Gap of a frustration-free condensate with 4 modes

N bosons with annihilators a, b, c, d have the Hamiltonian H/N, where H = B₁†B₁ + 2B₂†B₂ + 2B₃†B₃ and
B₁ = ac − b²
B₂ = ad − 2bc
B₃ = bd − 2c²
Bound the least nonzero level Δ as N → ∞.

All bounds are rounded outwards (lower ones down, upper ones up). The percentage width comes from the printed bounds.

H is a sum of positive terms hᵢⱼ, one for each pair of particles. On monomials in the creation operators it acts by differentiation, and is an integer matrix. It conserves n(b) + 2n(c) + 3n(d). Two particles: H = [[1,−2], [−1,2]] on ac,b²; H = [[2,−4], [−4,8]] on ad,bc; H = [[2,−8], [−4,16]] on bd,c²; and H = 0 on any other pair. So a pair term has norm 18.

Upper bounds. A condensate φ on which every B vanishes has zero energy. Move one boson to an eigenvector of the weighted sum of ∇B∇Bᵀ/|φ|². That state is an eigenstate of H/N up to an error of order 1/√N, so each nonzero eigenvalue x is at least Δ. A search for condensates with low x gave these examples. By amplitudes a:b:c:d,
1:0:0:0 has [[0,0,0,0], [0,0,0,0], [0,0,1,0], [0,0,0,2]], x²(x − 1)(x − 2) = 0, so Δ ≤ 1.
0:0:0:1 has [[2,0,0,0], [0,2,0,0], [0,0,0,0], [0,0,0,0]], x²(x − 2)² = 0, so Δ ≤ 2.
32:8:2:1 has [[6,−40,32,64], [−40,290,−400,−240], [32,−400,1664,−1152], [64,−240,−1152,2176]]/1093, x²(1194649x² − 4520648x + 3207820) = 0, so Δ ≤ 0.9462.
1:1:1:2 has [[9,−10,−7,4], [−10,20,−10,0], [−7,−10,41,−12], [4,0,−12,4]]/7, x²(49x² − 518x + 1240) = 0, so Δ ≤ (37 − √129)/7 ≤ 3.664.
1:2:4:16 has [[528,−272,−124,32], [−272,656,−452,48], [−124,−452,545,−72], [32,48,−72,10]]/277, x²(76729x² − 481703x + 706762) = 0, so Δ ≤ 2.338.

Lower bounds. H² sums products of pair terms that coincide (≥ 0), share one particle (T) or are disjoint (R ≥ 0). If T + tR ≥ κH for n particles and some fixed t, averaging over the n-subsets of N particles gives T + tR(n − 3)/(N − 3) ≥ κH(N − 2)/(n − 2). For large N the left side is at most H², so Δ ≥ κ/(n − 2). For n = 3, κ is the least generalized eigenvalue away from the zero mode. On the classes of connected states on which H acts:
a²c,ab²: H = [[2,−2], [−2,2]], T = [[2,−2], [−2,2]], κ = 1
a²d,abc,b³: H = [[4,−4,0], [−8,9,−6], [0,−1,6]], T = [[8,−12,24], [−24,36,−72], [8,−12,24]], κ(κ − 6) = 0, κ = 0
abd,ac²,b²c: H = [[4,−8,−8], [−4,18,−2], [−4,−2,18]], T = [[24,−16,−80], [−8,66,−34], [−40,−34,194]], 5κ² − 71κ + 182 = 0, κ = (71 − √1401)/10
acd,b²d,bc²: H = [[3,−2,−8], [−1,6,−8], [−4,−8,32]], T = [[20,52,−184], [26,24,−152], [−92,−152,672]], 2κ² − 37κ − 109 = 0, κ = (37 − 3√249)/4
ad²,bcd,c³: H = [[4,−4,0], [−8,10,−24], [0,−4,48]], T = [[8,−16,96], [−32,112,−960], [32,−160,1536]], κ² − 34κ + 48 = 0, κ = 17 − √241
bd²,c²d: H = [[4,−8], [−8,16]], T = [[8,−16], [−16,32]], κ = 2
That proves nothing.
For n = 4, t = 1, κ is the least generalized eigenvalue away from the zero mode. On the classes of connected states on which H acts:
a³c,a²b²: H = [[3,−2], [−3,2]], T + R = [[6,−4], [−6,4]], κ = 2
a³d,a²bc,ab³: H = [[6,−4,0], [−12,10,−6], [0,−2,6]], T + R = [[24,−24,24], [−72,74,−78], [24,−26,30]], κ² − 9κ + 4 = 0, κ = (9 − √65)/2
a²bd,a²c²,ab²c,b⁴: H = [[6,−8,−8,0], [−4,20,−2,0], [−8,−4,19,−12], [0,0,−1,12]], T + R = [[56,−32,−104,96], [−16,140,−40,24], [−104,−80,276,−336], [8,4,−28,120]], 11κ³ − 323κ² + 2848κ − 7856 = 0, κ = 6.140
a²cd,ab²d,abc²,b³c: H = [[6,−2,−8,0], [−2,8,−8,−12], [−8,−8,34,−6], [0,−4,−2,30]], T + R = [[58,42,−224,72], [42,82,−152,−288], [−224,−152,842,−270], [24,−96,−90,702]], 43κ³ − 2048κ² + 23705κ + 9396 = 0, κ = −0.3836
a²d²,abcd,ac³,b³d,b²c²: H = [[8,−4,0,0,0], [−16,13,−24,−6,−16], [0,−4,51,0,−2], [0,−1,0,12,−8], [0,−4,−3,−12,50]], T + R = [[48,−44,96,24,64], [−176,260,−1056,60,−752], [64,−176,1830,48,−132], [16,10,48,120,−336], [64,−188,−198,−504,2052]], 89κ⁴ − 7704κ³ + 195472κ² − 1226736κ + 920784 = 0, κ = 0.8661
abd²,ac²d,b²cd,bc³: H = [[8,−8,−8,0], [−8,20,−2,−12], [−8,−2,22,−24], [0,−4,−8,72]], T + R = [[80,−64,−144,288], [−64,202,82,−936], [−144,82,506,−1800], [96,−312,−600,4320]], 17κ³ − 1373κ² + 21966κ − 90288 = 0, κ = 6.639
acd²,b²d²,bc²d,c⁴: H = [[5,−2,−8,0], [−1,10,−8,0], [−8,−16,34,−48], [0,0,−4,96]], T + R = [[48,104,−216,384], [52,80,−200,384], [−216,−400,1056,−5376], [32,64,−448,7680]], 3κ³ − 308κ² + 5150κ + 7584 = 0, κ = −1.360
ad³,bcd²,c³d: H = [[6,−4,0], [−12,12,−24], [0,−8,48]], T + R = [[24,−32,96], [−96,232,−1008], [96,−336,1632]], κ² − 38κ + 104 = 0, κ = 19 − √257
bd³,c²d²: H = [[6,−8], [−12,16]], T + R = [[24,−32], [−48,64]], κ = 4
That proves nothing.

Lower bounds on Δ as n grows. Knabe's version uses only the n-particle gap ε and the pair term's norm, and the other columns are κ/(n − 2):
n | largest matrix | gap ε of H ≥ | Knabe (ε − 18)/(n − 2) | t = 0 | t = 1 | t = 100 | seconds
3 | 3 | 4 | none | fails (≈ −2.6) | fails (≈ −2.6) | fails (≈ −2.6) | 0.02
4 | 5 | 5 | none | fails (≈ −1.1) | fails (≈ −0.68) | 0.234 | 0.05
5 | 6 | 6 | none | fails (≈ −0.39) | 1/4 | 0.367 | 0.08
7 | 10 | 7.737 | none | 0.336 | 0.519 | 0.519 | 0.1
10 | 18 | 10 | none | 0.639 | 0.639 | 0.639 | 0.2
15 | 36 | 14.22 | none | 0.741 | 0.741 | 0.741 | 0.4
25 | 91 | 23.36 | 0.233 | 0.831 | 0.832 | 0.832 | 1

So 0.832 ≤ Δ ≤ 0.9462, a width of 12% of the upper bound. A worst state (uncertified) at n = 25, t = 100 has mean composition 93:4:2:1%, against 94:6:<1:<1% for the best condensate above.